An interlayer exciton above a metal gate

The carriers' planes are d = 0.5 apart, and the nearer is 15 from the gate, so v = 1/√(r² + 0.25) − 1/√(r² + 930.25). In excitonic units the relative motion in the continuum plane has H = −½∇² + V, with V = −v. Enclose E, the lowest level with angular momentum m = 0.

Bounds are rounded outwards (lower ones down, upper ones up), and coefficients so as to raise the parabola. Gaps and percentages come from the printed numbers.

Near 0, v ≈ 120/61, and far out v ≈ 465/r³. Since V ≥ −1/r, the Coulomb level with no nodes, n = 1/2, gives E ≥ −1²/(2·0.5²) = −2. V is concave in r², so it lies below the parabola −1.064 + 0.2276r² that touches at r = 1.2. Its frequency is ω = √0.4552, so E ≤ −1.064 + ω ≤ −0.389.

The positive function ψ = (r + 0.43)^(0.473) exp(−1.1r) has
  Hψ/ψ = V − 0.605 + 1.0703/(r + 0.43) + 0.1246355/(r + 0.43)².
Interval arithmetic shows that this exceeds −0.699 everywhere, so by Barta's theorem E does too.
Some values, each from the unrounded v:
r | r·v | V | parabola | Hψ/ψ
0.04 | 0.0784 | −1.96 | −1.06 | 0.276
0.1 | 0.193 | −1.93 | −1.06 | −0.0702
0.3 | 0.505 | −1.68 | −1.04 | −0.587
0.6 | 0.749 | −1.25 | −0.982 | −0.696
0.9 | 0.845 | −0.939 | −0.880 | −0.668
1 | 0.862 | −0.862 | −0.836 | −0.657
2 | 0.905 | −0.452 | −0.154 | −0.596
3 | 0.889 | −0.296 | 0.984 | −0.579
6 | 0.804 | −0.134 | 7.13 | −0.569

Temple's E ≥ ⟨H⟩ − variance/(ρ − ⟨H⟩) needs a floor ρ under all but one level of m = 0. Counting nodes in a staircase below V gives ρ = −0.117. The trial φ = (1 + 1.3r)exp(−1.3r) has Hφ = (1.69 − 1.0985r)exp(−1.3r) + Vφ, so ⟨H⟩ ≈ 0.2817 − 0.9038 = −0.6221, the first term being kinetic, with variance 0.00181. Subtracting 0.00181/0.505 gives E ≥ −0.6257.

Lehmann's and Ritz's bounds from (1 + αr)exp(−αr), with a geometric sequence of α chosen afresh in each row. The moments (uncertified) are Ritz's, and the variance is that of the mixture with the highest Temple bound. Gaps are relative to the binding at the best upper bound.
functions | first α | ratio | ⟨r⟩ | ⟨v⟩ | variance | lower | upper | gap/binding | seconds, given the α
1 | 1.3 | – | 1.20 | 0.904 | 0.0018 | −0.6257 | −0.6220 | 0.0059 | 0.03
2 | 1.4 | 3 | 1.12 | 0.940 | 7.7e-4 | −0.6233 | −0.6217 | 0.0026 | 0.03
3 | 1.2 | 1.5 | 1.17 | 0.921 | 4.3e-4 | −0.62340 | −0.62269 | 0.0011 | 0.04
5 | 0.9 | 1.5 | 1.17 | 0.921 | 1.4e-5 | −0.6227288 | −0.6227211 | 1.2e-5 | 0.04
8 | 1 | 1.3 | 1.17 | 0.920 | 3.3e-7 | −0.62272309 | −0.62272278 | 5.0e-7 | 0.06

So −0.62272309 ≤ E ≤ −0.62272278. Half of the variance comes from r < 0.45 with one function, and from r < 3.9 with 8. Relative to the binding energy, the earlier lower bounds fall short of the best upper one by 221% (Coulomb) and 12% (Barta).

Varying d:
d | parabola | lower | upper
0.175 | −0.451 | −1.03445 | −1.03443
0.35 | −0.419 | −0.75576 | −0.75575
0.5 | −0.389 | −0.62273 | −0.62272
0.7 | −0.35 | −0.50850 | −0.50849
1.4 | −0.2533 | −0.31515 | −0.31514